The ground-state spin of Mn₁₅ as a triangle between two hexagons

Sites 1, 3, 5, 7, 9, 11 are Mn⁴⁺ (s = 3/2); sites 2, 4, 6, 8, 10, 12, 13, 14, 15 are Mn³⁺ (s = 2). H = Σ J Sᵢ·Sⱼ over 24 bonds (model values, cm⁻¹):
J = 40 on 1–3, 1–5, 3–5, 7–9, 7–11, 9–11
J = 30 on 1–2, 3–4, 5–6, 7–8, 9–10, 11–12
J = 20 on 1–6, 2–3, 4–5, 7–12, 8–9, 10–11
J = 12 on 2–13, 4–14, 6–15, 8–13, 10–14, 12–15
Without diagonalizing, which total spin from 0 to 27 has the least energy E(S)? M is the total Sᶻ.

Bounds are rounded outwards (lower ones down, upper ones up). Differences and the percentage come from the printed bounds.

Lieb–Mattis fails on the loop 1–2–3–1, with its 3 antiferromagnetic bonds. A best collinear state turns 2, 3, 6, 8, 9, 12, 14 down and frustrates 1–5, 2–3, 4–5, 7–11, 8–9, 10–11, for an energy −1728 + 2×420 = −888 and |M| = 1. A matrix-product state certifies E(0) ≤ −1281.6. Any sector with a lower bound above that is out.

Split H − 72M into solvable pieces, whose minima add up to a lower bound. S(A) sums the spins on the sites A, and a ⊗ b → c gives the sizes of two spins and of their sum. M′ is a piece's own M:
  10 S₁·S₂ − 15M′ is least at 3/2 ⊗ 2 → 1/2: 10×(−4.5) − 15×(1/2) = −52.5; likewise S₃·S₄, S₅·S₆, S₇·S₈, S₉·S₁₀ and S₁₁·S₁₂
  12 S₂·S₁₃ − 36M′ is least at 2 ⊗ 2 → 2: 12×(−3) − 36×2 = −108; likewise S₄·S₁₄, S₆·S₁₅, S₈·S₁₃, S₁₀·S₁₄ and S₁₂·S₁₅
  10 S(1,2,3)² − 21M′ is least at spin 1: 10×2 − 21×1 = −1; likewise S(1,5,6)², S(3,4,5)², S(7,8,9)², S(7,11,12)² and S(9,10,11)²
  10 S(1,3,5)² − 15M′ is least at spin 1/2: 10×0.75 − 15×(1/2) = 0; likewise S(7,9,11)²
Bonds in several pieces get their full J: 20 + 10 = 30 on 1–2; 2×20 = 40 on 1–3 (and bonds equivalent by symmetry). The pieces' fields total 2×21 + 2×15 = 72 on 1, 3, 5, 7, 9, 11; 36 + 21 + 15 = 72 on 2, 4, 6, 8, 10, 12; 2×36 = 72 on 13, 14, 15. Subtract the squares' s(s+1) terms, 1035. The sum is −6×52.5 − 6×108 − 6×1 − 1035 = −2004, so at M = S, E(S) ≥ −2004 + 72S. That reaches −1281.6 at S ≈ 10.03, and excludes S ≥ 11.

A moment bound minimizes ⟨H⟩ requiring only ⟨O†O⟩ ≥ 0 for spin polynomials O of a given degree (at degree 3, scalars and vectors on connected sites), and that S² acts as S(S+1) in the moments used. Optimality adds two facts about a sector's lowest state: ⟨[H, Sᵢ·Sⱼ×Sₖ]⟩ = 0, and ⟨[O, [H, O]]⟩ ≥ 0 for O = Σ c Sᵢ·Sⱼ. Certified bounds on E(S) (costs are for S = 0), with a dash where one wasn't run:
S | multiplets | degree 1 (19 moments, <0.1 s) ≥ | degree 2 (962, 3 s) ≥ | + optimality (962, 4 s) ≥ | + degree 3 (3244, 22 s) ≥ | trial ≤
0 | 1.2×10⁷ | −1635.0 | −1311.1 | −1306.2 | −1291.1 | −1281.6
1 | 3.4×10⁷ | −1630.1 | −1308.1 | −1302.6 | −1286.9 | −1274.2
2 | 5.2×10⁷ | −1620.2 | −1299.5 | −1293.4 | −1277.2 | –
3 | 6.5×10⁷ | −1605.1 | −1285.0 | −1278.3 | – | –
4 | 7.2×10⁷ | −1584.7 | −1264.5 | – | – | –
5 | 7.4×10⁷ | −1559.1 | −1238.4 | – | – | –
6 | 7.0×10⁷ | −1528.0 | −1206.4 | – | – | –
7 | 6.2×10⁷ | −1491.6 | −1168.7 | – | – | –
8 | 5.2×10⁷ | −1449.7 | −1125.1 | – | – | –
9 | 4.1×10⁷ | −1402.2 | −1075.8 | – | – | –
10 | 3.1×10⁷ | −1349.1 | −1020.7 | – | – | –
The spins not listed are already excluded.

Degree 1 removes none; degree 2 removes S = 4 to 10; optimality removes S = 3; degree 3 removes S = 2. E(0) is enclosed to 9.5 cm⁻¹ (0.74% of 1281.6). The bounds don't decide between S = 0 and 1. The trial energy for S = 1 is 7.4 cm⁻¹ above that for 0, and E(1) is enclosed to 12.7.

Uncertified, symmetrized ⟨Sᵢ·Sⱼ⟩ at S = 0 in the last relaxation (trial state in brackets), for one bond of each symmetry class: −3.13 (−3.10) on 1–2, −1.34 (−1.36) on 1–3, −0.54 (−0.49) on 1–6, −4.76 (−4.73) on 2–13.